Conditions for an energy difference from 2-RDM bounds: 5 electrons in 5 orbitals of the germyl radical with its Ge–H2, Ge–H3 and Ge–H4 bonds stretched to 3.90 Å

The germyl radical (GeH₃, SMILES [GeH3]), with its Ge–H2, Ge–H3 and Ge–H4 bonds stretched from 1.54 to 3.90 Å. We keep 5 electrons in 5 atom-centred combinations of ROHF/def2-SVP orbitals of the doublet, and freeze the other 30. They are 1 = p(Ge→H3), 2 = s(H3), 3 = pz(Ge), 4 = s(H2), 5 = s(H4).

H = Σ h_pq E_pq + ½ Σ (pq|rs)(E_pq E_rs − δ_qr E_ps), where E_pq = a_p†a_q + b_p†b_q, and a and b annihilate up and down electrons. Our bounds are for this finite model, defined by these rounded integrals, with h_pq = h_qp, (pq|rs) = (qp|rs) = (rs|pq) and all others zero. All energies are in millihartree.
h11 = −966, h22 = −943, h33 = −967, h44 = −943, h55 = −943, h12 = −7, h14 = 3, h15 = 3, h34 = 6, h35 = −6
(11|11) = 344, (11|22) = 150, (11|33) = 305, (11|44) = 137, (11|55) = 137, (22|22) = 560, (22|33) = 133, (22|44) = 89, (22|55) = 89, (33|33) = 344, (33|44) = 146, (33|55) = 146, (44|44) = 559, (44|55) = 89, (55|55) = 559
(12|12) = 2, (13|13) = 20, (14|14) = 1, (15|15) = 1, (34|34) = 2, (35|35) = 2
(11|12) = −7, (11|14) = 4, (11|15) = 4, (11|24) = 1, (11|25) = 1, (11|34) = 5, (11|35) = −5, (11|45) = 2, (22|12) = −8, (22|14) = 2, (22|15) = 2, (22|24) = −5, (22|25) = −5, (22|34) = 1, (22|35) = −1, (22|45) = 1, (33|12) = −6, (33|14) = 3, (33|15) = 3, (33|24) = 2, (33|25) = 2, (33|34) = 6, (33|35) = −6, (33|45) = 1, (44|12) = −2, (44|13) = 7, (44|14) = 4, (44|23) = −1, (44|24) = −5, (44|25) = 1, (44|34) = 7, (44|35) = −2, (44|45) = −5, (55|12) = −2, (55|13) = −7, (55|15) = 4, (55|23) = 1, (55|24) = 1, (55|25) = −5, (55|34) = 2, (55|35) = −7, (55|45) = −5
(13|23) = −1, (14|34) = 1, (15|35) = −1

Let Δ be the energy of the lowest quartet with 5 electrons less that of the lowest doublet with 5, which is a spin gap within these orbitals. The difference of two lower bounds only estimates Δ. A rigorous window takes each lower bound against the other state's upper bound, so its width is the sum of the two gaps. Which conditions narrow it? The variational 2-RDM (two-electron reduced density matrix) lower bound, or bootstrap, is a semidefinite program. Its unknowns are the one- and two-body moments (expectation values), and it minimizes ⟨H⟩ under conditions that the true state meets. The moments that it finds, the minimizer, need not be those of any state. They can be taken real, and averaged over spin rotations. For an open shell, averaging over rotations makes the program smaller but the bound weaker. We start with the sum rules ⟨N⟩ = 5, ⟨E_pq N⟩ = 5⟨E_pq⟩ and ⟨S²⟩ = ¾ for the doublet, or ⟨N⟩ = 5, ⟨E_pq N⟩ = 5⟨E_pq⟩ and ⟨S²⟩ = 15/4 for the quartet, and with ⟨O†O⟩ ≥ 0 for every O that removes two electrons (the P condition), adds two (Q) or moves one (G). At each step we try further conditions, going on to larger ones, up to a limit, if none gains much. We shortlist them by their results, and from that list keep for both states the cheapest that narrows the window at least three quarters as much as the best. Where a cost differs between the states we give the larger.

For orbital 1, say, α1 = a1†a1, β1 = b1†b1, α1′ = 1 − α1, n1 = E11, q1 = n1 − 1, S1 is its spin, and s1 projects on single occupation. Numbers are computed in floating point unless they are called proved. Proved bounds are rounded outwards. Unproved energies and gains can be off by 1 in their last digit, as we round them so that they add up. Working uses the printed numbers, an expectation value given without working uses the unrounded moments, and a 0 may be a small number rounded.

The upper bounds come from trial states. Their main configurations are given as the number of electrons in each orbital, with their weights rounded down.
With 5 electrons, the lowest doublet eigenvector is at −3375.222, with 11111 92.9%, 02111 2.0%, 11021 1.3%, 11012 1.3%, 01121 0.41%, 01112 0.41%.
With 5 electrons, the lowest quartet eigenvector is at −3372.987, with 11111 96.1%, 02111 1.9%, 11021 0.49%, 11012 0.49%, 20111 0.36%, 01121 0.15%.
They put Δ at 2.235.

Step 1. P, Q and G leave gaps of 3.245 and 2.540. So the difference of the two lower bounds has an error of +0.705, and the window on Δ has width 5.785.

We look at the doublet. We show a few of the moments, rounded, in units of 10⁻⁴. We mostly pick ones that differ a lot from the trial state's, or that a test below depends on.
moment | meaning | trial state | minimizer
s1 | p(Ge→H3) singly occupied | 9619 | 9387
S1·S2 | spin correlation of p(Ge→H3) and s(H3) | −5197 | −6576
S1·S4 | spin correlation of p(Ge→H3) and s(H2) | −3182 | −1815
S1·S5 | spin correlation of p(Ge→H3) and s(H4) | −3182 | −1815
S2·S3 | spin correlation of s(H3) and pz(Ge) | −3958 | −1468
E43 | an electron from pz(Ge) to s(H2) | −1941 | −2454
E53 | an electron from pz(Ge) to s(H4) | 1941 | 2454
Against the trial state, the minimizer changes the terms of H that move no electrons by +4.79. Among the others, it saves most on moving an electron from pz(Ge) to s(H2) (−2.40), then an electron from pz(Ge) to s(H4) (−2.40), then an electron from p(Ge→H3) to s(H3) (−2.29).

To find the numbered tests, we scan thousands of simple inequalities at the minimizer, and pick a few that it breaks, favouring short ones with a large estimated gain.

(1) W = 3 S1·S2 − 5 S1·S3 vanishes unless p(Ge→H3) has an unpaired electron. If only orbital 2 has one too, W ≥ −9/4, and if only 3 has, W ≥ −5/4. If both have, W is −½ in the quartet and −3 or 4 in the doublets. So W ≥ −3 s1.
⟨3 s1 + 3 S1·S2 − 5 S1·S3⟩ = 3(9387) + 3(−6576) − 5(2111) = −2122, which is impossible. The trial state gives 1876.

Erdahl's T1 condition is ⟨O†O + OO†⟩ ≥ 0 for any sum O of products of three annihilators. The three-body terms cancel.
(2) This tests the spins and occupations of p(Ge→H3), s(H3) and pz(Ge) with the T1 operators u = a1a2b3 and v = b1a2a3, writing (u,v) for ⟨u†v + vu†⟩.
(u,u) = ⟨α1α2β3 + α1′α2′β3′⟩ = ⟨1 − α1 − α2 − β3 + α1α2 + α1β3 + α2β3⟩ = 10000 − 4830 − 5120 − 4816 + 211 + 1551 + 2967 = −37, which is already impossible
(v,v) = ⟨β1α2α3 + β1′α2′α3′⟩ = ⟨1 − β1 − α2 − α3 + β1α2 + β1α3 + α2α3⟩ = 10000 − 4830 − 5120 − 4816 + 4595 + 1551 + 1988 = 3368
(u,v) = ⟨−a1†b3†b1a3⟩ = 1407
For O = 2u − v, (O,O) = 4(−37) + 3368 − 4(1407) = −2408, which is impossible. The trial state gives 1039.

We look at the quartet.
moment | meaning | trial state | minimizer
q3 | excess electrons in pz(Ge) | −81 | −204
q1q3 | excess electrons in p(Ge→H3) times excess electrons in pz(Ge) | 0 | −177
S1·S2 | spin correlation of p(Ge→H3) and s(H3) | −4111 | −6239
S2·S3 | spin correlation of s(H3) and pz(Ge) | −3816 | −693
E21 | an electron from p(Ge→H3) to s(H3) | 2294 | 2849
Against the trial state, the minimizer changes the terms of H that move no electrons by +5.39. Among the others, it saves most on moving an electron from p(Ge→H3) to s(H3) (−2.98), then an electron from pz(Ge) to s(H2) (−2.03), then an electron from pz(Ge) to s(H4) (−2.03).

(3) X = −q1 − q3, or 2 less the electrons in p(Ge→H3) and pz(Ge), takes integer values, so X² ≥ X.
⟨X⟩ = ⟨−q1 − q3⟩ = −(−249) − (−204) = 453
⟨X²⟩ = ⟨2 − s1 − s3 + 2 q1q3⟩ = 20000 − 9571 − 9684 + 2(−177) = 391
⟨½X(X − 1)⟩ = ½(391) − ½(453) = −31, which is impossible. The trial state gives 61. Mixing in 31/92 ≈ 34% of the trial state would repair it, so alone it can close at most that much of the gap.

T2 is like T1, but for products of a creator followed by two annihilators. Braces limit O to some orbitals. Three sets in braces give the orbitals for each of O's three factors. Doublet or quartet limits O to that spin. We can ask that a few orbitals have a positive reduced density matrix, with only the electron numbers and spins that the other orbitals can complete. Its higher moments are new unknowns, shared with any other condition on those orbitals.
A condition's cost is its number of Lagrange multipliers: one for an equation or inequality, and r(r + 1)/2 for each spin block with r rows, which makes 1000 for P, Q and G. Its gain is the rise in the bound when we add it and solve again.
To search for good orbitals for a type of condition, we estimate the gains of many choices for one state, solve with up to three of the most promising, and list the best for that state. Other candidates may just take the orbitals of a numbered test. In all we solve with 17 conditions, and list 10.
condition | cost | doublet's gain | quartet's gain | error | width
(3) alone | 1 | 0.004 | 0.036 | +0.737 | 5.745
(3) for every choice of orbitals | 10 | 0.004 | 0.036 | +0.737 | 5.745
T1 on {1,2,3} | 37 | 0.216 | 0.470 | +0.959 | 5.099
T1 on {1,3,4} | 37 | 0.220 | 0.063 | +0.548 | 5.502
T2 on {1,2} | 39 | 0.000 | 0.000 | +0.705 | 5.785
quartet T2 on {3,4,5} | 45 | 0.035 | 0.000 | +0.670 | 5.750
T2 on {3,4,5}†{1}{1,2} | 51 | 0.254 | 0.609 | +1.060 | 4.922
quartet T1 | 55 | 0.258 | 0.000 | +0.447 | 5.527
(1) for every choice of orbitals | 60 | 0.075 | 0.012 | +0.642 | 5.698
density matrix of {1,2,3} | 103 | 0.762 | 1.045 | +0.988 | 3.978
We keep the density matrix of {1,2,3}, and the gaps become 2.483 and 1.495. The window is narrower, but the two errors cancel less well than before.

Step 2. The doublet has the larger gap.
moment | meaning | trial state | minimizer
S1·S4 | spin correlation of p(Ge→H3) and s(H2) | −3182 | −1504
S1·S5 | spin correlation of p(Ge→H3) and s(H4) | −3182 | −1504
S3·S4 | spin correlation of pz(Ge) and s(H2) | −3917 | −4719
E43 | an electron from pz(Ge) to s(H2) | −1941 | −2462
E41E34 | electrons from p(Ge→H3) to s(H2) and from s(H2) to pz(Ge) | 665 | 4692

The negative eigenvalues of the whole T1 matrix, over spin orbitals, add up to −17857 in those units, with most weight on products of the orbitals 345 (12%), 124 (10%), 125 (10%) and 234 (8%). Those of T2 add up to −84210, led by 3†12 (3%), 3†34 (3%), 3†35 (3%) and 1†23 (3%).

(4) This tests the amplitude for moving an electron from p(Ge→H3) to pz(Ge) with the T1 operators u = a1b1a4, v = b1a3a4 and w = a3b3a4.
(u,u) = ⟨α1β1α4 + α1′β1′α4′⟩ = ⟨1 − α1 − β1 − α4 + α1β1 + α1α4 + β1α4⟩ = 268
(v,v) = ⟨β1α3α4 + β1′α3′α4′⟩ = ⟨1 − β1 − α3 − α4 + β1α3 + β1α4 + α3α4⟩ = 602
(w,w) = ⟨α3β3α4 + α3′β3′α4′⟩ = ⟨1 − α3 − β3 − α4 + α3β3 + α3α4 + β3α4⟩ = 200
(u,v) = ⟨a3†a1 − a3†a1β1 − a3†a1α4⟩ = 806
(u,w) = ⟨a3†b3†b1a1⟩ = −70
(v,w) = ⟨b3†b1 − b3†b1α3 − b3†b1α4⟩ = −735
For O = u − v − w, (O,O) = 268 + 602 + 200 − 2(806) − 2(−70) + 2(−735) = −1872, which is impossible. The trial state gives 1303. So alone it can close at most 1872/3175 ≈ 59% of the gap.

(5) The spin of pz(Ge) can't pair fully with s(H3), s(H2) and s(H4) at once. They have spin j ≤ 3/2, and its product with a spin ½ is at least −(j + 1)/2. So S3·(S2 + S4 + S5) ≥ −(5/4) s3.
⟨(5/4) s3 + S2·S3 + S3·S4 + S3·S5⟩ = (5/4)(9421) + (−3530) + (−4719) + (−4719) ≈ −1192, which is impossible. The trial state gives 264.

We solve with 12 conditions, and list 6.
condition | cost | doublet's gain | quartet's gain | error | width
(4) alone | 1 | 0.175 | 0.000 | +0.813 | 3.803
(5) for every choice of orbitals | 20 | 0.038 | 0.000 | +0.950 | 3.940
T1 on {1,3,4} | 37 | 0.300 | 0.050 | +0.738 | 3.628
T2 on {1,2} | 39 | 0.000 | 0.000 | +0.988 | 3.978
quartet T1 | 55 | 0.338 | 0.000 | +0.650 | 3.640
density matrix of {1,3,4} | 103 | 0.723 | 0.270 | +0.535 | 2.985
We keep the density matrix of {1,3,4}, and the gaps become 1.760 and 1.225.

Step 3. The doublet has the larger gap.
moment | meaning | trial state | minimizer
S1·S5 | spin correlation of p(Ge→H3) and s(H4) | −3182 | −1518
S2·S4 | spin correlation of s(H3) and s(H2) | 2121 | 492
S3·S4 | spin correlation of pz(Ge) and s(H2) | −3917 | −1879
E53 | an electron from pz(Ge) to s(H4) | 1941 | 2612
E51E35 | electrons from p(Ge→H3) to s(H4) and from s(H4) to pz(Ge) | −665 | −4372

(6) This tests the amplitude for moving an electron from p(Ge→H3) to pz(Ge) with the T1 operators u = a1b1a5, v = b1a3a5 and w = a3b3a5.
(u,u) = ⟨α1β1α5 + α1′β1′α5′⟩ = ⟨1 − α1 − β1 − α5 + α1β1 + α1α5 + β1α5⟩ = 241
(v,v) = ⟨β1α3α5 + β1′α3′α5′⟩ = ⟨1 − β1 − α3 − α5 + β1α3 + β1α5 + α3α5⟩ = 452
(w,w) = ⟨α3β3α5 + α3′β3′α5′⟩ = ⟨1 − α3 − β3 − α5 + α3β3 + α3α5 + β3α5⟩ = 142
(u,v) = ⟨a3†a1 − a3†a1β1 − a3†a1α5⟩ = −715
(u,w) = ⟨a3†b3†b1a1⟩ = −46
(v,w) = ⟨b3†b1 − b3†b1α3 − b3†b1α5⟩ = 666
For O = u + v − w, (O,O) = 241 + 452 + 142 + 2(−715) − 2(−46) − 2(666) = −1835, which is impossible. The trial state gives 1303.

We solve with 15 conditions, and list 7.
condition | cost | doublet's gain | quartet's gain | error | width
T1 on {5}{1,3}{1,3} | 11 | 0.278 | 0.086 | +0.343 | 2.621
density matrix of {1,5} | 15 | 0.081 | 0.108 | +0.562 | 2.796
T2 on {1,2} | 39 | 0.000 | 0.000 | +0.535 | 2.985
quartet T2 on {2,3,5} | 45 | 0.013 | 0.000 | +0.522 | 2.972
quartet T1 | 55 | 0.213 | 0.000 | +0.322 | 2.772
T2 on {4}†{1,5}{1,2,3,5} | 93 | 0.073 | 0.256 | +0.718 | 2.656
density matrix of {1,3,5} | 103 | 0.763 | 0.384 | +0.156 | 1.838
We keep the density matrix of {1,3,5}, and the gaps become 0.997 and 0.841.

Step 4. The doublet has the larger gap.
moment | meaning | trial state | minimizer
S2·S4 | spin correlation of s(H3) and s(H2) | 2121 | 661
S4·S5 | spin correlation of s(H2) and s(H4) | 2369 | 136
E21 | an electron from p(Ge→H3) to s(H3) | 2625 | 2775
E51 | an electron from p(Ge→H3) to s(H4) | −1052 | −912
E21E52 | electrons from p(Ge→H3) to s(H3) and from s(H3) to s(H4) | 295 | 2168

(7) This tests the amplitude for moving an electron from p(Ge→H3) to s(H4) with the T1 operators u = a2a5b5, v = a1a2b5 and w = a1b2a5.
(u,u) = ⟨α2α5β5 + α2′α5′β5′⟩ = ⟨1 − α2 − α5 − β5 + α2α5 + α2β5 + α5β5⟩ = 101
(v,v) = ⟨α1α2β5 + α1′α2′β5′⟩ = ⟨1 − α1 − α2 − β5 + α1α2 + α1β5 + α2β5⟩ = 1032
(w,w) = ⟨α1β2α5 + α1′β2′α5′⟩ = ⟨1 − α1 − β2 − α5 + α1β2 + α1α5 + β2α5⟩ = 3361
(u,v) = ⟨a5†a1 − a5†a1α2 − a5†a1β5⟩ = 406
(u,w) = ⟨−a2†b5†b2a1⟩ = −548
(v,w) = ⟨−a2†b5†b2a5⟩ = 441
For O = 6u − 2v + w, (O,O) = 36(101) + 4(1032) + 3361 − 24(406) + 12(−548) − 4(441) = −6959, which is impossible. The trial state gives 4307.

T2′ extends T2 by letting each of its two squares add its own single annihilators, on any of the same orbitals, to O.
We solve with 21 conditions, and list 9.
condition | cost | doublet's gain | quartet's gain | error | width
T1 on {2}{5}{1,5} | 7 | 0.055 | 0.170 | +0.271 | 1.613
density matrix of {4,5} | 15 | 0.007 | 0.001 | +0.150 | 1.830
T1 on {1,2,5} | 37 | 0.135 | 0.211 | +0.232 | 1.492
T2 on {1,2} | 39 | 0.000 | 0.000 | +0.156 | 1.838
quartet T1 | 55 | 0.104 | 0.002 | +0.054 | 1.732
T2′ on {4,5} | 81 | 0.004 | 0.001 | +0.153 | 1.833
T2 on {2,4}†{1,4,5}{1,4,5} | 192 | 0.220 | 0.370 | +0.306 | 1.248
T1 on {1,2,4,5} | 220 | 0.389 | 0.541 | +0.308 | 0.908
T2 on {2,3}†{1,2,4}{1,2,5} | 484 | 0.226 | 0.404 | +0.334 | 1.208
We keep T1 on {1,2,4,5}, and the gaps become 0.608 and 0.300. The window is narrower, but the two errors cancel less well than before.

Step 5. The doublet has the larger gap.
moment | meaning | trial state | minimizer
S3·S4 | spin correlation of pz(Ge) and s(H2) | −3917 | −3311
S4·S5 | spin correlation of s(H2) and s(H4) | 2369 | 1347
E21 | an electron from p(Ge→H3) to s(H3) | 2625 | 2752
E31q5 | an electron from p(Ge→H3) to pz(Ge), times excess electrons in s(H4) | 92 | 102
E32q5 | an electron from s(H3) to pz(Ge), times excess electrons in s(H4) | 11 | −150

(8) This tests the amplitude for moving an electron from s(H3) to pz(Ge) with the T1 operators u = a3a5b5, v = a1a5b5 and w = a2a5b5.
(u,u) = ⟨α3α5β5 + α3′α5′β5′⟩ = ⟨1 − α3 − α5 − β5 + α3α5 + α3β5 + α5β5⟩ = 30
(v,v) = ⟨α1α5β5 + α1′α5′β5′⟩ = ⟨1 − α1 − α5 − β5 + α1α5 + α1β5 + α5β5⟩ = 93
(w,w) = ⟨α2α5β5 + α2′α5′β5′⟩ = ⟨1 − α2 − α5 − β5 + α2α5 + α2β5 + α5β5⟩ = 109
(u,v) = ⟨−a3†a1 + a3†a1α5 + a3†a1β5⟩ = 51
(u,w) = ⟨−a3†a2 + a3†a2α5 + a3†a2β5⟩ = −75
(v,w) = ⟨−a2†a1 + a2†a1α5 + a2†a1β5⟩ = 10
For O = 2u − v + w, (O,O) = 4(30) + 93 + 109 − 4(51) + 4(−75) − 2(10) = −202, which is impossible. The trial state gives 107.

We solve with 21 conditions, and list 11.
condition | cost | doublet's gain | quartet's gain | error | width
T1 on {5}{5}{1,2,3} | 6 | 0.032 | 0.016 | +0.292 | 0.860
T2 on {1,2} | 39 | 0.000 | 0.000 | +0.308 | 0.908
quartet T2 on {1,2,3} | 45 | 0.000 | 0.000 | +0.308 | 0.908
density matrix of {3,4,5} | 103 | 0.108 | 0.081 | +0.281 | 0.719
T2 on {1,3,4,5}†{3,4}{3,4} | 146 | 0.034 | 0.008 | +0.282 | 0.866
T1 on {1,2,3,5} | 220 | 0.126 | 0.059 | +0.241 | 0.723
quartet T2 on {1,2,3,4} | 300 | 0.004 | 0.000 | +0.304 | 0.904
density matrices of {1,2,5}, {2,3,4}, {2,3,5} and {3,4,5} | 412 | 0.221 | 0.167 | +0.254 | 0.520
density matrix of {1,3,4,5} | 750 | 0.338 | 0.127 | +0.097 | 0.443
all of T1 | 875 | 0.312 | 0.153 | +0.149 | 0.443
T2′ on {1,3,4,5}†{2,3,4}{2,3,4} | 1159 | 0.095 | 0.030 | +0.243 | 0.783
We keep the density matrices of {1,2,5}, {2,3,4}, {2,3,5} and {3,4,5}, and the gaps become 0.387 and 0.133.

For comparison, P, Q and G would leave 0.612 and 0.411 with all of T1 at a cost of 875, or 0.276 and 0.433 with all of T2′ at a cost of 10455.

For the member of the multiplet with Sz = S, which S₊ annihilates, instead of the average over rotations, P, Q and G alone would cost 2795 and leave an energy gap of 2.504 for the doublet and 0.000 for the quartet.

For the conditions that we kept, the Lagrange multipliers write H as a constant plus terms with nonnegative expectation values (a sum-of-squares certificate, too long to print). Rounding them and the trial states, checking in exact arithmetic and rounding the result outwards proves −3375.609 ≤ E(doublet) ≤ −3375.221 and −3373.120 ≤ E(quartet) ≤ −3372.986.
So 2.101 ≤ Δ ≤ 2.623.